The total spin of the ground state of a Heisenberg magnet on an open ladder of four rungs

Site i has spin sᵢ and spin vector Sᵢ (ħ = 1). How large can the total spin of a ground state be, and how much does a larger spin cost?
  (a) H = 2S₁·S₂ + S₁·S₃ + S₂·S₄ + 2S₃·S₄ + 3S₃·S₅ + 3S₄·S₆ + 2S₅·S₆ + S₅·S₇ + S₆·S₈ + 2S₇·S₈, with all spins 1/2
  (b) H = 2S₁·S₂ + S₁·S₃ + S₂·S₄ + 2S₃·S₄ + S₃·S₅ + S₄·S₆ + 2S₅·S₆ + S₅·S₇ + S₆·S₈ + 2S₇·S₈, with all spins 1/2

Bounds are rounded outwards (lower ones down, upper ones up). Percentages come from the rounded numbers as printed.

(a) First take a + 2b, where a = (1,2)(3,4)(5,6)(7,8), b = (1,2)(3,5)(4,6)(7,8) are products of singlets (↑↓ − ↓↑)/√2. Between two of them, Sᵢ·Sⱼ is −3/4 or 3/4 times the overlap if their bonds link i to j in an odd or even number of steps, and otherwise 0. So
  ⟨a|H|a⟩ = (3/4)(−2 − 2 − 2 − 2) = −6
  ⟨a|b⟩ = 1/2, ⟨a|H|b⟩ = (3/8)(−2 − 2 − 3 − 3 − 2 − 2) = −21/4
  ⟨b|H|b⟩ = (3/4)(−2 − 3 − 3 − 2) = −15/2
and ⟨H⟩ = [−6 + 4·(−21/4) + 4·(−15/2)]/[1 + 4·(1/2) + 4] = −57/7 ≤ −8.1428.

If the spins of two groups of sites add up to p ≥ q, the scalar product of their spin vectors is at least −q(p + 1). Two groups of sites whose spins add up to p and q have, at total spin S, a scalar product of at least [S(S+1) − p(p+1) − q(q+1)]/2. When a block's field μ equals one of its allowed values of S, S(S+1)/2 − μS is least there. A multiplet of spin 1 or more has a member with Σᵢ Sᵢᶻ ≥ 1. On it, write H as the sum of the left sides in
  (5/3)[S₁·S₂ − (S₁ + S₂)ᶻ] ≥ (5/3)[(2 − 2·(3/4))/2 − 1] = −5/4
  (5/3)[S₇·S₈ − (S₇ + S₈)ᶻ] ≥ −5/4
  (2/3)S₃·(S₁ + S₅) ≥ −(2/3)·(1/2)·2 = −2/3
  (2/3)S₄·(S₂ + S₆) ≥ −2/3
  (2/3)S₅·(S₃ + S₇) ≥ −2/3
  (2/3)S₆·(S₄ + S₈) ≥ −2/3
  (1/3)[(S₁ + S₄)·(S₂ + S₃) − (S₁ + S₂ + S₃ + S₄)ᶻ] ≥ (1/3)[(2 − 2·2)/2 − 1] = −2/3
  (5/3)[(S₃ + S₆)·(S₄ + S₅) − (S₃ + S₄ + S₅ + S₆)ᶻ] ≥ (5/3)[(2 − 2·2)/2 − 1] = −10/3
  (1/3)[(S₅ + S₈)·(S₆ + S₇) − (S₅ + S₆ + S₇ + S₈)ᶻ] ≥ −2/3
  2Σᵢ Sᵢᶻ ≥ 2
The shared terms add up: 5/3 + 1/3 = 2 for S₁·S₂, S₇·S₈, S₅·S₆; −5/3 − 1/3 + 2 = 0 for S₁ᶻ, S₂ᶻ, S₇ᶻ, S₈ᶻ, S₆ᶻ, S₅ᶻ; 2/3 + 1/3 = 1 for S₁·S₃, S₂·S₄, S₅·S₇, S₆·S₈; 2/3 + 2/3 + 5/3 = 3 for S₃·S₅, S₄·S₆; 1/3 + 5/3 = 2 for S₃·S₄; −1/3 − 5/3 + 2 = 0 for S₄ᶻ, S₃ᶻ. So its energy is at least −47/6 ≥ −7.8334.

Every ground state therefore has spin 0, and reaching spin 1 costs at least −47/6 + 57/7 = 13/42 ≥ 0.3095. Numerically (uncertified) the two energies are −8.408 and −6.690, so that is 18% of the true cost.

(b) First take 2a + b + c + d, where a = (1,2)(3,4)(5,6)(7,8), b = (1,2)(3,4)(5,7)(6,8), c = (1,2)(3,5)(4,6)(7,8), d = (1,3)(2,4)(5,6)(7,8). So
  ⟨a|H|a⟩ = (3/4)(−2 − 2 − 2 − 2) = −6
  ⟨a|b⟩ = 1/2, ⟨a|H|b⟩ = (3/8)(−2 − 2 − 2 − 1 − 1 − 2) = −15/4
  ⟨a|c⟩ = 1/2, ⟨a|H|c⟩ = (3/8)(−2 − 2 − 1 − 1 − 2 − 2) = −15/4
  ⟨a|d⟩ = 1/2, ⟨a|H|d⟩ = (3/8)(−2 − 1 − 1 − 2 − 2 − 2) = −15/4
  ⟨b|H|b⟩ = (3/4)(−2 − 2 − 1 − 1) = −9/2
  ⟨b|c⟩ = 1/4, ⟨b|H|c⟩ = (3/16)(−2 − 2 − 1 − 1 − 2 − 1 − 1 − 2) = −9/4
  ⟨b|d⟩ = 1/4, ⟨b|H|d⟩ = (3/16)(−2 − 1 − 1 − 2 − 2 − 1 − 1 − 2) = −9/4
  ⟨c|H|c⟩ = (3/4)(−2 − 1 − 1 − 2) = −9/2
  ⟨c|d⟩ = 1/4, ⟨c|H|d⟩ = (3/16)(−2 − 1 − 1 − 2 − 1 − 1 − 2 − 2) = −9/4
  ⟨d|H|d⟩ = (3/4)(−1 − 1 − 2 − 2) = −9/2
and ⟨H⟩ = [4·(−6) + 4·(−15/4) + 4·(−15/4) + 4·(−15/4) − 9/2 + 2·(−9/4) + 2·(−9/4) − 9/2 + 2·(−9/4) − 9/2]/[4 + 4·(1/2) + 4·(1/2) + 4·(1/2) + 1 + 2·(1/4) + 2·(1/4) + 1 + 2·(1/4) + 1] = −192/29 ≤ −6.6206.

A multiplet of spin 1 or more has a member with Σᵢ Sᵢᶻ ≥ 1. On it, write H as the sum of the left sides in
  S₁·S₂ − (S₁ + S₂)ᶻ ≥ (2 − 2·(3/4))/2 − 1 = −3/4
  S₇·S₈ − (S₇ + S₈)ᶻ ≥ −3/4
  (S₁ + S₄)·(S₂ + S₃) − (S₁ + S₂ + S₃ + S₄)ᶻ ≥ (2 − 2·2)/2 − 1 = −2
  (S₃ + S₆)·(S₄ + S₅) − (S₃ + S₄ + S₅ + S₆)ᶻ ≥ −2
  (S₅ + S₈)·(S₆ + S₇) − (S₅ + S₆ + S₇ + S₈)ᶻ ≥ −2
  2Σᵢ Sᵢᶻ ≥ 2
Here 1 + 1 = 2 for S₁·S₂, S₇·S₈, S₃·S₄, S₅·S₆; −1 − 1 + 2 = 0 for S₁ᶻ, S₂ᶻ, S₇ᶻ, S₈ᶻ, S₄ᶻ, S₃ᶻ, S₆ᶻ, S₅ᶻ. So its energy is at least −11/2 = −5.5.

Every ground state therefore has spin 0, and reaching spin 1 costs at least −11/2 + 192/29 = 65/58 ≥ 1.1206. Numerically the two energies are −6.668 and −5.163, so that is 74% of the true cost.